Whole electrons as constraints: HPF⁺ as the P–F bond stretches, (6e, 5o)

The model geometry is Cs, with these bond lengths in Å: P–F 1.55; P–H 1.44. Angle: H–P–F 97°. From there P–F is set to r = 1.55, 2.2, 2.6 and 3.1 Å, the pieces moving rigidly. At each point H is the Coulomb Hamiltonian of 6 electrons in the 5 active orbitals of a ¹A′ CASSCF/cc-pVDZ solution, with 9 inner orbitals (8 a′, 1 a″) kept full. This finite model is defined by its integrals in double precision, and its lower bounds say nothing about the continuum.

The active orbitals are rotated to diagonalize their Löwdin population on one side of the bond, A (F), assigned to A if that exceeds ½, and made natural within each side. At 3.1 Å, A has orbitals 1 and 2 of these (Cs labels):
1 (a′): F 2p
2 (a″): F 2pπ
3 (a′): on P; P 3s 67%, P 3p 27%
4 (a″): P 3pπ
5 (a′): P 3p

E(r) is H's lowest singlet eigenvalue, in millihartree (mEh) from −440.472 hartree, and the stretching energy is E(3.1 Å) − E(1.55 Å). Do the density-matrix lower bounds share out fractions of an electron, and what does it buy to forbid that?

Energy bounds are rounded outwards (lower ones down, upper ones up). The gaps and percentages that follow come from the printed numbers.

⟨H⟩ is linear in the one- and two-electron density matrices (the moments), so its minimum under conditions that every state obeys is a lower bound, here certified in interval arithmetic. The minimizing moments are called the optimum. With annihilators a, occupations n = a†a and their total N, ⟨B†B⟩ ≥ 0 for any linear combination B of monomials aa (D), a†a† (Q) or a†a (G). For aaa (T1) or a†aa (T2), the three-electron terms cancel in ⟨B†B + BB†⟩ ≥ 0. The moments are spin-invariant, and obey the sum rules ⟨X(N − 6)⟩ = ⟨XS_z⟩ = 0 for X = 1 or a†a.

A count K, meaning a sum of occupations with integer coefficients, has integer eigenvalues, so ⟨(K − j)(K − j − 1)⟩ ≥ 0 for every whole j. This cut is linear in the moments. It says that if ⟨K⟩ has the fractional part f, then K's variance is at least f(1 − f), where G only asks for 0.

Full CI gives a numerically exact trial state Ψ, and a stretching energy of 149.117 mEh. Each lower bound below is followed by its gap to the trial energy, as a share of that. N_A counts the active electrons on A, and is listed by its mean and variance (rounded and uncertified).
r | E ≤ | N_A in Ψ | E ≥ by DQG | its N_A | E ≥ by DQG+T1+T2 | its N_A
1.55 Å | 0.415 | 2.892, 0.532 | −1.220 (1.1%) | 2.890, 0.526 | 0.243 (0.12%) | 2.892, 0.531
2.2 Å | 102.576 | 3.090, 0.239 | 96.12 (4.3%) | 3.057, 0.238 | 102.009 (0.38%) | 3.077, 0.241
2.6 Å | 143.030 | 3.013, 0.087 | 137.75 (3.5%) | 2.962, 0.089 | 142.690 (0.23%) | 2.991, 0.088
3.1 Å | 149.532 | 2.992, 0.009 | 148.044 (1.0%) | 2.991, 0.009 | 149.526 (0.0040%) | 2.992, 0.009
At 3.1 Å neither optimum clearly breaks the cut for N_A, but other counts can still be too sharp.

At 3.1 Å, Ψ has the leading weights |21210⟩ 0.963, |21012⟩ 0.028, |11211⟩ 0.0083, |21111⟩ 0.00030 (digits are occupations), and the mean occupations 1.99, 1.00, 1.94, 1.00, 0.06. The DQG optimum has 1.99, 1.00, 1.94, 1.00, 0.07. A search over coefficients 0 and ±1 now adds, one at a time, cuts that are violated by over 0.001 (n with no arrow counts both spins). Each line describes the optimum under the cuts above it, only the first few are shown, and a sum marked ≈ was taken before rounding. From DQG, each line's cut is the best of up to six tried.

From DQG, where E ≥ 148.044:
K = n₂↑ + n₃↑ − n₃↓ has the mean 0.501 and the variance 0.231, below 0.501×0.499 = 0.250 (in Ψ, 0.500 and 0.250). Imposing ⟨K(K − 1)⟩ ≥ 0 gives E ≥ 149.208, with 78% of the gap closed.

At 2.2 Å, the orbitals are 1 [F 2pπ, a″], 2 [F 2p, a′], 3 [on P, a′], 4 [P 3p, a′] and 5 [P 3pπ, a″], with the first 2 on A. Ψ has the leading weights |21210⟩ 0.527, |12201⟩ 0.215, |22200⟩ 0.164, |11211⟩ 0.051, and the mean occupations 1.73, 1.36, 1.97, 0.65, 0.29. The DQG optimum has 1.69, 1.37, 1.96, 0.64, 0.34.

From DQG, where E ≥ 96.12:
K = n₂↑ + n₄↑ − n₅↓ has the mean 0.8375 and the variance 0.1321, below 0.8375×0.1625 = 0.1361 (in Ψ, 0.8585 and 0.1280). Imposing ⟨K(K − 1)⟩ ≥ 0 gains next to nothing.

The lower bounds after a few rounds of such cuts, with the share of each gap that the cut for N_A alone closes, and that all of them close (– if the search found none violated by over 0.001 at the start, or there was no gap):
r | DQG and cuts | N_A alone | all cuts | DQG+T1+T2 and cuts | N_A alone | all cuts
1.55 Å | −1.220 (1.1%) | – | – | 0.243 (0.12%) | – | –
2.2 Å | 96.13 (4.3%) | – | 0.2% | 102.009 (0.38%) | – | –
2.6 Å | 137.96 (3.4%) | – | 4.0% | 142.690 (0.23%) | – | –
3.1 Å | 149.208 (0.22%) | – | 78% | 149.526 (0.0040%) | – | –

At 3.1 Å, DQG with cuts (0.6 s, the whole search included) is still looser than DQG+T1+T2 without (0.4 s). In this orbital space the stretching energy is at least 148.044 − 0.415 = 147.629 mEh by DQG, and at least 149.526 − 0.415 = 149.111 by DQG+T1+T2.